Building Bazley's bound for ¹A₁′, ³E₁′ and ¹E₁′ in H₅³⁺ (regular pentagon, R = 3 bohr)

Two electrons move in the continuum around fixed nuclei: H(1), H(2), H(3), H(4) and H(5) go round a regular pentagon of side R, where R = 3. In atomic units Ĥ = h₁ + h₂ + 1/r₁₂, with h = −∇²/2 − 1/r_H(1) − 1/r_H(2) − 1/r_H(3) − 1/r_H(4) − 1/r_H(5). Energies omit the nuclear repulsion, 5·1/3 + 5·1/4.854 ≈ 2.697. The point group is D5h, with H(1) at (2.55, 0, 0) and the others placed by symmetry. In each of the sectors ¹A₁′ (totally symmetric), ³E₁′ (transforming like x) and ¹E₁′, the levels are E₀ ≤ E₁ ≤ …, with each multiplet counted once. Which configurations carry the lower bound on E₀?

Bounds are rounded outwards (lower ones down, upper ones up). Gaps and percentages come from the printed numbers.

The states of h below −0.63 are counted by the eigenvalues above 1 of its Birman–Schwinger kernel. Expanding that in 1425 Sturmians, with a bound on the rest, shows that eigenvalue number 24 is at most 0.973, so there are only 23: 4×a₁′ + 3×e₁′ + 3×e₂′ + 3×a₂″ + e₁″ + e₂″. Gaussian orbitals |i⟩ approximate those, and e₁″ + 2×e₁′ + a₁′ + e₂′ more, marked °, allow for correlation. Bounds on their residuals prove h ≥ Σ eᵢ|i⟩⟨i| − 0.63(1 − P), where P projects on all 32. These are the main ones used below, with their radius about the centre of charge and their e:

orbital | √⟨r²⟩ | e
1a₁′ | 2.41 | −1.7764
1e₁′ | 2.73 | −1.6028
1e₂′ | 2.98 | −1.3628
1a₂″ | 2.96 | −1.1559
2a₁′ | 3.0 | −1.1068
1e₁″ | 3.6 | −0.9385
3a₁′ | 4.1 | −0.8941
2e₁′ | 4.6 | −0.8388
4a₁′ | 5.5 | −0.6773
5a₁′° | 4.4 | −0.5202
5e₁′° | 4.6 | −0.4874

Without repulsion a configuration has its bare energy, the sum of its e. A state with an electron outside P is only known to lie above −1.7764 − 0.63 = −2.4064, a ceiling on every bound from these orbitals. Bazley's projection restores part of the repulsion: by Cauchy–Schwarz, 1/r₁₂ is at least the operator that is (Q r₁₂ Q)⁻¹ on a set Q of configurations and 0 elsewhere, so that replacement lowers every level. A bound is set either by an eigenvalue of the matrix inside Q or by something left outside. Q starts from the lowest configuration. Each later step adds the lowest one outside if that holds the bound down, and otherwise the one that gains most at that step. The first few give a certificate: with their bare energies D on a diagonal and a rounded matrix M ≥ Q r₁₂ Q, completing squares in D + M⁻¹ − x leaves as many negative ones as there are eigenvalues below x. That is done with the exact M⁻¹ and shown rounded, without terms under 0.0005, and rounding M and x can leave it a little below the table's row for the same configurations. The conclusions use each table's last row, and not these short certificates.

¹A₁′ has 5·6/2 (a₁′⊗a₁′) + 5·6/2 (e₁′⊗e₁′) + 4·5/2 (e₂′⊗e₂′) + 3·4/2 (a₂″⊗a₂″) + 2·3/2 (e₁″⊗e₁″) + 1·2/2 (e₂″⊗e₂″) = 50 configurations. From above, 128 correlated Gaussians give −3.2165, which leaves 0.3363 to recover from bare (1a₁′)².

added to Q | its bare energy | bound set by | E₀ ≥ | recovered
(1a₁′)² | −1.7764 − 1.7764 = −3.5528 | Q's matrix | −3.2349 | 94.5%
1a₁′ 2a₁′ | −1.7764 − 1.1068 = −2.8832 | Q's matrix | −3.2282 | 96.5%
(1e₁′)² | −1.6028 − 1.6028 = −3.2056 | Q's matrix | −3.2263 | 97.1%
1a₁′ 3a₁′ | −1.7764 − 0.8941 = −2.6705 | Q's matrix | −3.2249 | 97.5%
1a₁′ 5a₁′° | −1.7764 − 0.5202 = −2.2966 | Q's matrix | −3.2240 | 97.8%
(1a₂″)² | −1.1559 − 1.1559 = −2.3118 | Q's matrix | −3.2233 | 98.0%
(2a₁′)² | −1.1068 − 1.1068 = −2.2136 | Q's matrix | −3.2227 | 98.2%
all 50 |  | Q's matrix | −3.2204 | 98.8%

For the first three, with x = −3.228:

rows of M | rows of M⁻¹, to four decimals | diagonal of D + M⁻¹ − x
3.15  −0.64  −1.04 | 0.3600  0.0473  0.0996 | 0.0352
−0.64  3.42  0.69 | 0.0473  0.3110  −0.0482 | 0.6558
−1.04  0.69  3.43 | 0.0996  −0.0482  0.3315 | 0.3539

The quadratic form is about 0.656(v₂ + 0.072v₁ − 0.074v₃)² + 0.350(v₃ + 0.294v₁)² + 0.0014v₁². Outside Q nothing is below (1e₂′)² at −2.7256, so E₀ ≥ −3.228, against the table's −3.2263.

³E₁′ has 5·5 (a₁′⊗e₁′) + 5·4 (e₁′⊗e₂′) + 4·3/2 (e₂′⊗e₂′) + 3·2 (a₂″⊗e₁″) + 2·1 (e₁″⊗e₂″) = 59 configurations. From above, 128 correlated Gaussians give −3.1204, which leaves 0.2588 to recover from bare 1a₁′ 1e₁′.

added to Q | its bare energy | bound set by | E₀ ≥ | recovered
1a₁′ 1e₁′ | −1.7764 − 1.6028 = −3.3792 | Q's matrix | −3.1350 | 94.4%
1e₁′ 2a₁′ | −1.6028 − 1.1068 = −2.7096 | Q's matrix | −3.1297 | 96.4%
1e₁′ 1e₂′ | −1.6028 − 1.3628 = −2.9656 | Q's matrix | −3.1271 | 97.4%
1a₁′ 2e₁′ | −1.7764 − 0.8388 = −2.6152 | Q's matrix | −3.1255 | 98.0%
1a₁′ 5e₁′° | −1.7764 − 0.4874 = −2.2638 | Q's matrix | −3.1247 | 98.3%
1e₁′ 4a₁′ | −1.6028 − 0.6773 = −2.2801 | Q's matrix | −3.1244 | 98.5%
2a₁′ 2e₁′ | −1.1068 − 0.8388 = −1.9456 | Q's matrix | −3.1241 | 98.6%
all 59 |  | Q's matrix | −3.1222 | 99.3%

For the first three, with x = −3.128:

rows of M | rows of M⁻¹, to four decimals | diagonal of D + M⁻¹ − x
4.10  −0.74  −0.68 | 0.2592  0.0454  0.0427 | 0.0080
−0.74  3.93  0.31 | 0.0454  0.2641  −0.0134 | 0.6825
−0.68  0.31  3.80 | 0.0427  −0.0134  0.2719 | 0.4343

The quadratic form is about 0.682(v₂ + 0.067v₁ − 0.020v₃)² + 0.434(v₃ + 0.100v₁)² + 0.0006v₁². Outside Q nothing is below 1a₁′ 2e₁′ at −2.6152, so E₀ ≥ −3.128, against the table's −3.1271.

¹E₁′ has 5·5 (a₁′⊗e₁′) + 5·4 (e₁′⊗e₂′) + 4·5/2 (e₂′⊗e₂′) + 3·2 (a₂″⊗e₁″) + 2·1 (e₁″⊗e₂″) + 1·2/2 (e₂″⊗e₂″) = 64 configurations. From above, 128 correlated Gaussians give −2.9724, which leaves 0.4068 to recover from bare 1a₁′ 1e₁′.

added to Q | its bare energy | bound set by | E₀ ≥ | recovered
1a₁′ 1e₁′ | −1.7764 − 1.6028 = −3.3792 | Q's matrix | −2.9984 | 93.6%
1a₁′ 2e₁′ | −1.7764 − 0.8388 = −2.6152 | Q's matrix | −2.9936 | 94.8%
1e₁′ 1e₂′ | −1.6028 − 1.3628 = −2.9656 | Q's matrix | −2.9908 | 95.5%
1a₁′ 5e₁′° | −1.7764 − 0.4874 = −2.2638 | Q's matrix | −2.9890 | 95.9%
1e₁′ 3a₁′ | −1.6028 − 0.8941 = −2.4969 | Q's matrix | −2.9874 | 96.3%
1a₂″ 1e₁″ | −1.1559 − 0.9385 = −2.0944 | Q's matrix | −2.9865 | 96.5%
1e₁′ 5a₁′° | −1.6028 − 0.5202 = −2.1230 | Q's matrix | −2.9856 | 96.8%
all 64 |  | Q's matrix | −2.9806 | 98.0%

For the first three, with x = −2.994:

rows of M | rows of M⁻¹, to four decimals | diagonal of D + M⁻¹ − x
2.64  −0.50  −0.91 | 0.4218  0.0392  0.1033 | 0.0366
−0.50  4.85  0.20 | 0.0392  0.2103  −0.0017 | 0.5891
−0.91  0.20  3.64 | 0.1033  −0.0017  0.3006 | 0.3290

The quadratic form is about 0.589(v₂ + 0.067v₁ − 0.003v₃)² + 0.329(v₃ + 0.314v₁)² + 0.0015v₁². Outside Q nothing is below (1e₂′)² at −2.7256, so E₀ ≥ −2.994, against the table's −2.9908.

Taking out of the full Q every configuration with an orbital of one symmetry lowers the bounds by:

orbitals | ¹A₁′ | ³E₁′ | ¹E₁′
a₁′ | 0.3324 (to bare (1a₁′)²) | 0.2570 (to bare 1a₁′ 1e₁′) | 0.3986 (to bare 1a₁′ 1e₁′)
e₁′ | 0.0022 | 0.2570 (to bare 1a₁′ 1e₁′) | 0.3986 (to bare 1a₁′ 1e₁′)
e₂′ | 0.0005 | 0.0033 | 0.0044
a₂″ | 0.0012 | 0.0004 | 0.0019
e₁″ | 0.0002 | 0.0004 | 0.0019
e₂″ | under 0.0001 | under 0.0001 | 0.0001

The full bounds took 17 s. In the vector that attains each (uncertified), the slack comes from the projected repulsion and from replacing h by e. Those two parts reach from the unrounded bound up to that vector's own true energy, and so need not add up to the gap to the Gaussians' upper bound. That gap is also given relative to the ionization energy (the ion's ground energy, from a separate trial function, less this level's upper bound: −1.776 + 3.216 = 1.440 for ¹A₁′, −1.776 + 3.120 = 1.344 for ³E₁′, −1.776 + 2.972 = 1.196 for ¹E₁′).

sector | leading weights | true − projected repulsion | ⟨h₁ + h₂⟩ − bare | gap
¹A₁′ | (1a₁′)² 0.891, (1e₁′)² 0.096, 1a₁′ 2a₁′ 0.010 | 0.2947 − 0.2899 = 0.0048 | 0.0005 | 0.0039 (0.27%)
³E₁′ | 1a₁′ 1e₁′ 0.981, 1e₁′ 1e₂′ 0.011, 1e₁′ 2a₁′ 0.0052 | 0.2483 − 0.2469 = 0.0014 | 0.0005 | 0.0018 (0.13%)
¹E₁′ | 1a₁′ 1e₁′ 0.879, 1e₁′ 1e₂′ 0.109, 1a₁′ 2e₁′ 0.0069 | 0.3549 − 0.3433 = 0.0116 | 0.0006 | 0.0082 (0.69%)